Where the heavier nuclei go in HeH₅⁶⁺ as a piece of the face-centred cubic lattice

Sites 1–6 are fixed at (0,0,1), (0,1,0), (0,2,1), (1,1,1), (1,2,0) and (2,2,1), in units of 1.1/√2. Arrangement I has He on 1; II has He on 2; III has He on 3; IV has He on 4. The other sites hold protons. An electron in ℝ³ has H = −½Δ − Σ Zᵢ/rᵢ in atomic units, Zᵢ being the 6 charges and rᵢ its distances to them. How do I, II, III and IV rank by the ground energy E, and by E + U with the nuclear repulsion U?

Bounds are rounded outwards (lower ones down, upper ones up). Differences and the percentage come from the printed bounds.

First, each one's point group, its repulsion, and the upper bound from an atomic orbital exp(−Zᵢrᵢ) on the best site:
I (C₁): U = 12/1.1 + 3/√2.42 + 3/√3.63 + 2/2.2 is in [15.3212, 15.3213]. Site 1 feels the potential 2/1.1 + 1/1.56 + 1/1.91 + 1/2.2 ≈ 3.44, and gives E ≤ −5.36.
II (C₁): U = 14/1.1 + 2/√2.42 + 3/√3.63 + 1/2.2 is in [16.0420, 16.0421]. Site 2 feels the potential 4/1.1 + 1/1.91 ≈ 4.16, and gives E ≤ −6.01.
III (Cs): U = 13/1.1 + 4/√2.42 + 2/√3.63 + 1/2.2 is in [15.8937, 15.8938]. Site 3 feels the potential 3/1.1 + 2/1.56 ≈ 4.01, and gives E ≤ −5.89.
IV (Cs): U = 15/1.1 + 2/√2.42 + 2/√3.63 + 1/2.2 is in [16.4262, 16.4263]. Site 4 feels the potential 5/1.1 ≈ 4.55, and gives E ≤ −6.36.

By Lieb's monotonicity theorem, E can't fall if none of the 15 distances shrinks. No matching of equal nuclei does that for any two of I, II, III and IV.

Write E = −k²/2. Relative to −½Δ + k²/2, each k/rᵢ has the eigenvalue 1/n on the nth shell of Sturmians (hydrogen orbitals with exponent k) about its site. Raising these to 1/(N+1) past shell N can only strengthen the attraction, and dropping them only weaken it, so finite matrices enclose E (Birman–Schwinger). The table has these enclosures, and how many of the 6 pairs they order.
N | I | II | III | IV | by E | by E+U | time
2 | [−7.02, −4.50] | [−7.24, −4.86] | [−7.17, −4.81] | [−7.32, −5.00] | 0 | 0 | 50 ms
4 | [−6.17, −5.92] | [−6.58, −6.31] | [−6.51, −6.28] | [−6.76, −6.55] | 4 | 3 | 0.1 s
6 | [−6.105, −6.040] | [−6.517, −6.446] | [−6.459, −6.395] | [−6.711, −6.651] | 5 | 6 | 0.3 s
8 | [−6.091, −6.061] | [−6.503, −6.470] | [−6.446, −6.415] | [−6.699, −6.669] | 6 | 6 | 2.1 s

With the best bounds above, the differences in E are II − IV in [0.166, 0.229], III − II in [0.024, 0.088] and I − III in [0.324, 0.385]. So IV < II < III < I. The widest enclosure is 5.7% of the least difference between IV and I, 0.578. The differences in E + U are III − I in [0.187, 0.249], II − III in [0.060, 0.125] and IV − II in [0.155, 0.219]. So I < III < II < IV.